Is there a gap in a qubit chain with the move 010 ↔ 100?

Each site of an infinite chain has the states |0⟩, |1⟩, and H = Σhᵢ, where hᵢ acts on 3 consecutive sites as P₁ + (1/2)P₂, with orthogonal projectors on
P₁: 3|010⟩ − 2|100⟩
P₂: the span of |000⟩, |011⟩, |101⟩
Bound Δ, the infimum of the positive spectrum over all finite defects and domain walls between zero-energy states.

All bounds are rounded outwards (lower ones down, upper ones up). The percentage width comes from the printed bounds, as does the percentage after “at least”, which is rounded down.

The moves conserve the count N(1). Up to period 3, the repeating pattern on which no term acts is 1.

Upper bounds. H maps a finite defect in such patterns only to other shapes and positions of it, and any positive level among these is at least Δ. A search of hundreds of defects for low levels gave these examples:
- …111 00110 111… and …111 010110 111… form a closed class, which stays in place. On it 26H = [[47,−12], [−12,83]]. Here the lowest level is (65 − 6√13)/26 ≤ 1.668.
- …111 0 111… cannot move. On it H = 1.
- …111 00 111… and …111 010 111… form a closed class, which stays in place. On it 26H = [[21,−12], [−12,57]]. Here the lowest level is (39 − 6√13)/26 ≤ 0.667950.

On 4 sites, h₁+h₂ splits the strings on which it acts into connected classes:
0000 (and 1 more with this spectrum): 1
0001 (and 4 more with this spectrum): 1/2
0010 0100 1000: [[18,−12,0], [−12,26,−12], [0,−12,21]]/26, characteristic polynomial 338x³ − 845x² + 552x − 81, eigenvalues 0.207, 0.752, 1.54
0101 1001 (and 1 more with this spectrum): [[31,−12], [−12,8]]/26, characteristic polynomial 26x² − 39x + 4, eigenvalues (39 − √1105)/52, (39 + √1105)/52

On 5 sites, h₁+h₂+h₃ has these classes:
00000: 3/2
00001 (and 5 more with this spectrum): 1
00010 00100 01000 10000: [[31,−12,0,0], [−12,26,−12,0], [0,−12,39,−12], [0,0,−12,34]]/26, characteristic polynomial (x − 1)(2x − 3)(338x² − 845x + 311), eigenvalues (65 − 3√193)/52, 1, 3/2, (65 + 3√193)/52
00101 01001 10001: [[31,−12,0], [−12,26,−12], [0,−12,21]]/26, characteristic polynomial (x − 1)(676x² − 1352x + 363), eigenvalues (26 − √313)/26, 1, (26 + √313)/26
00110 (and 4 more with this spectrum): 1/2
01010 01100 10010 10100 11000: [[49,−12,−12,0,0], [−12,21,0,0,0], [−12,0,26,−12,0], [0,0,−12,39,−12], [0,0,0,−12,21]]/26, eigenvalues 0.403, 0.616, 0.883, 1.84, …
01011 10011: [[44,−12], [−12,21]]/26, characteristic polynomial 26x² − 65x + 30, eigenvalues (65 − √1105)/52, (65 + √1105)/52
10101 11001: [[22,−6], [−6,4]]/13, characteristic polynomial 13x² − 26x + 4, eigenvalues (13 − 3√13)/13, (13 + 3√13)/13
11010 11100: [[31,−12], [−12,8]]/26, characteristic polynomial 26x² − 39x + 4, eigenvalues (39 − √1105)/52, (39 + √1105)/52

A short certificate, checked exactly, is M = 0.5{h₁,h₂} + 0.35{h₂,h₃} + 0.15{h₃,h₄} + 0.7{h₁,h₃} + 0.3{h₂,h₄} + {h₁,h₄} + ΣᵢΣ_P aᵢ(P) g(P) Pᵢ ≥ 0, where h = Σg(P) P:
projector | g | a₁, a₂, a₃, a₄ | g − Σa
P₁ | 1 | −0.4, 0.4, 0.3, 0.26 | 0.44
P₂ | 1/2 | 0.01, 0.01, 0.03, 0.01 | 0.44
The anticommutators have total weight 1 at each distance up to 3, as in H², and farther terms commute and have products ≥ 0. So the translates of M add up to at most H² − 0.44H, and Δ ≥ 0.44.

Lower bounds. Let εₘ be the least nonzero level of m consecutive terms with open ends. Terms more than 2 apart commute, so their products are ≥ 0, and ‖h‖ ≤ 1. Squaring the block and adding its translates, as Knabe did, then gives Δ ≥ (mεₘ − 2²)/(m − 2), which no length below makes positive. More flexibly, a semidefinite program makes Σᵢⱼhᵢhⱼ/(m − |i − j|) − γΣhᵢ/m + Y⊗1 − 1⊗Y ≥ 0 on the block, where Y acts on the excited states of m − 1 terms, within each class of strings that they connect. Over all translates Y cancels and only distant products are missing, so H² ≥ γH and Δ ≥ γ.
m | largest matrix | εₘ ≥ | in the class of | unknowns in Y | γ | seconds
3 | 5 | 0.1107 | 11010 | 19 | 0.366 | 0.1
4 | 9 | 0.1107 | 111010 | 52 | 0.667949 | 0.2
5 | 14 | 0.1107 | 1111010 | – | not run | 0.04
6 | 28 | 0.1107 | 11111010 | – | not run | 0.08
7 | 48 | 0.1107 | 111111010 | – | not run | 0.2
8 | 90 | 0.1107 | 1111111010 | – | not run | 0.3
9 | 165 | 0.1107 | 11111111010 | – | not run | 0.5

What mattered at m = 4. Each version of that inequality is limited by a worst block state (uncertified), whose products at distance 0, 1, … add up to about the best γ, in units of its energy. With Y = 0 it has ≈0, ≈0, 65, 35% of its energy on successive terms, whereas Y forces equal shares.
version | % of its energy in the leading parts of h | products by distance | γ
Y = 0 | P₂: 65, P₁: 35 | 0.674, −0.747, ≈0, ≈0 | none
no products beyond distance 2 | P₁: 53, P₂: 47 | 0.765, −0.237, −0.160 | 0.367
full | P₂: 87, P₁: 13 | 0.563, −0.146, 0.189, 0.063 | 0.667949

So 0.667949 ≤ Δ ≤ 0.667950, a width of under 0.001% of the upper bound. The level ε₉ ≤ 0.1108, with ≈0, ≈0, ≈0, ≈0, ≈0, ≈0, ≈0, 70, 30% of its energy on successive terms, lies at least 83% below Δ: the ends put it inside the bulk gap.